Closed-walk bounds for the Γ-matrix Kitaev model on a bond-depleted diamond lattice, K = (1, 1, 1)

Spins 3/2, each with five anticommuting Hermitian matrices Γ that square to 1, sit on an infinite diamond lattice with 1/4 of its bonds removed. Its 3D cell has eight sites (A1, A2, B1 to B4, C1, C2), and B4(1,0,0) is B4 shifted by (1,0,0) cells. Each cell's twelve bonds form three symmetry classes:
class 1, K₁ = 1: A1–B2, A1–B3, A2–B1, A2–B4 (making three-site paths)
class 2, K₂ = 1: A1–B1, A1–B4(1,0,0), A2–B2(0,−1,1), A2–B3(0,0,1) (making three-site paths)
class 3, K₃ = 1: B1–C1, B2–C2, B3–C2(1,0,0), B4–C1(0,1,0) (making three-site paths)
A site uses a different Γ for each of its bonds in H = Σ K ΓᵢΓⱼ. Bound the ground-state energy per site, e, without assuming a flux sector.

Bounds are rounded outwards (lower ones down, upper ones up). Gaps come from the printed bounds.

Kitaev's mapping turns H into free Majorana fermions with conserved bond signs uᵢⱼ = −uⱼᵢ = ±1. For the best signs, e = −⟨|ε|⟩/2, averaged over the eigenvalues ε of Mᵢⱼ = iKuᵢⱼ. Row sums show |ε| ≤ 4. The moments μₙ = ⟨εⁿ⟩ count closed walks, and odd loops cancel against their reverses. Let w₁, w₂, w₃, w₄, w₅, w₆ be the mean product of iu around these loops, from −1 (π flux) to 1:
w₁: A1–B3–C2(1,0,0)–B2(1,0,0)–A1(1,0,0)–B1(1,0,0)–A2(1,0,0)–B4(1,0,0), two octagons a cell
w₂: A1–B1–A2–B4–C1(0,1,0)–B1(0,1,0)–A1(0,1,0)–B3(0,1,0)–A2(0,1,−1)–B2, four decagons a cell
w₃: A1–B1–C1–B4(0,−1,0)–A2(0,−1,0)–B3(0,−1,1)–C2(1,−1,1)–B2(1,−1,1)–A2(1,0,0)–B4(1,0,0), four decagons a cell
w₄: A1–B1–A2–B3(0,0,1)–A1(0,0,1)–B2(0,0,1)–A2(0,1,0)–B1(0,1,0)–A1(0,1,0)–B3(0,1,0)–A2(0,1,−1)–B2, four dodecagons a cell
w₅: A1–B1–A2–B4–C1(0,1,0)–B1(0,1,0)–A1(0,1,0)–B4(1,1,0)–A2(1,1,0)–B1(1,1,0)–C1(1,1,0)–B4(1,0,0), two dodecagons a cell
w₆: A1–B1–A2–B3(0,0,1)–C2(1,0,1)–B2(1,0,1)–A2(1,1,0)–B4(1,1,0)–A1(0,1,0)–B3(0,1,0)–A2(0,1,−1)–B2, two dodecagons a cell
With ΣK² = 4 at A1, 3 at B1 and 2 at C1,
  μ₂ = 3
  μ₄ = 16
  μ₆ = 102
  μ₈ = 706 + 4w₁
  μ₁₀ = 5118 + 90w₁ + 10w₂ + 10w₃
  μ₁₂ = 38230 + 1332w₁ + 276w₂ + 252w₃ + 12w₄ + 6w₅ + 6w₆

Cauchy–Schwarz gives e ≥ −√μ₂/2 ≥ −0.8661. An even polynomial that touches t = |ε| from above at 1 and 5/2 uses more:
  1475 + 2211t² − 272t⁴ + 16t⁶ − 3430t = (t − 1)²(2t − 5)²(59 + 28t + 4t²) ≥ 0.
Averaging gives 3430⟨|ε|⟩ ≤ 5388 for any flux. So e ≥ −1347/1715 > −0.7855.

For a trial sector, take u = 1 along each bond as listed, but −1 on A1–B2, A1–B4(1,0,0) and A2–B3(0,0,1), repeated by (1,0,1), (1,−1,0) and (0,1,−1). Then w₁ = −1, w₂ = 0, w₃ = 0, w₄ = 0, w₅ = −1 and w₆ = −1, and this sector has μ₄ = 16 and μ₆ = 102. Hölder's inequality gives e ≤ −√(μ₂³/μ₄)/2 ≤ −0.6495, and polynomials under |ε| of degree 8, 12, 16 and 32 give −0.7215, −0.7405, −0.7482 and −0.7585. An uncertified band sum is −0.7614.

Any even polynomial above |ε| on [0, 4] bounds e from below once every loop is given its worst flux. A linear program picks one of each degree, and Sturm's theorem checks it. The last two columns describe the uncertified optimum, and like the gap they use the loop relations.
degree | loop types | e ≥ | with loop relations | relative gap to −0.7585 | touches at t | w₁, w₂, w₃, w₄
2 | 0 | −0.8661 | −0.8661 | 14% | 1.7 | –
4 | 0 | −0.8329 | −0.8329 | 9.8% | 1.6, 4.0 | –
6 | 0 | −0.7849 | −0.7849 | 3.5% | 1.0, 2.6 | –
8 | 1 | −0.7814 | −0.7814 | 3.0% | 1.0, 2.5, 4.0 | −1
10 | 3 | −0.7732 | −0.7711 | 1.7% | 0.8, 2.0, 2.8 | −0.42, 1, −0.42
12 | 6 | −0.7722 | −0.7699 | 1.5% | 0.7, 1.9, 2.7, 4.0 | −0.53, 0.23, 0.23, −0.70
14 | 15 | −0.7694 | −0.7665 | 1.1% | 0.6, 1.6, 2.4, 2.8 | −0.78, −0.78, 1, 1
16 | 43 | −0.7692 | −0.7660 | 0.99% | 0.6, 1.5, 2.3, 2.8, 4.0 | −0.87, −0.87, 1, 1
18 | 124 | −0.7689 | −0.7642 | 0.75% | 0.5, 1.3, 2.1, 2.6, 2.9 | −0.56, −0.12, 0.56, 0.12
Loops of types 1 and 2 merge into one of type 3, whose sign is their product. That relation requires −w₁ + w₂ + w₃ ≤ 1. Without the relations, the optimum at degree 10 has w₁ = −1, w₂ = 1 and w₃ = 1, which makes the left side 3.

The best lower bound is the table's entry for degree 18 with loop relations, from a separate polynomial that isn't printed. So −0.7642 ≤ e ≤ −0.7585. The 0.0057 between the bounds is too wide for this energy argument to fix the sign of w₁, w₂ or w₃. Only w₁, w₂ and w₃ were tested in this way.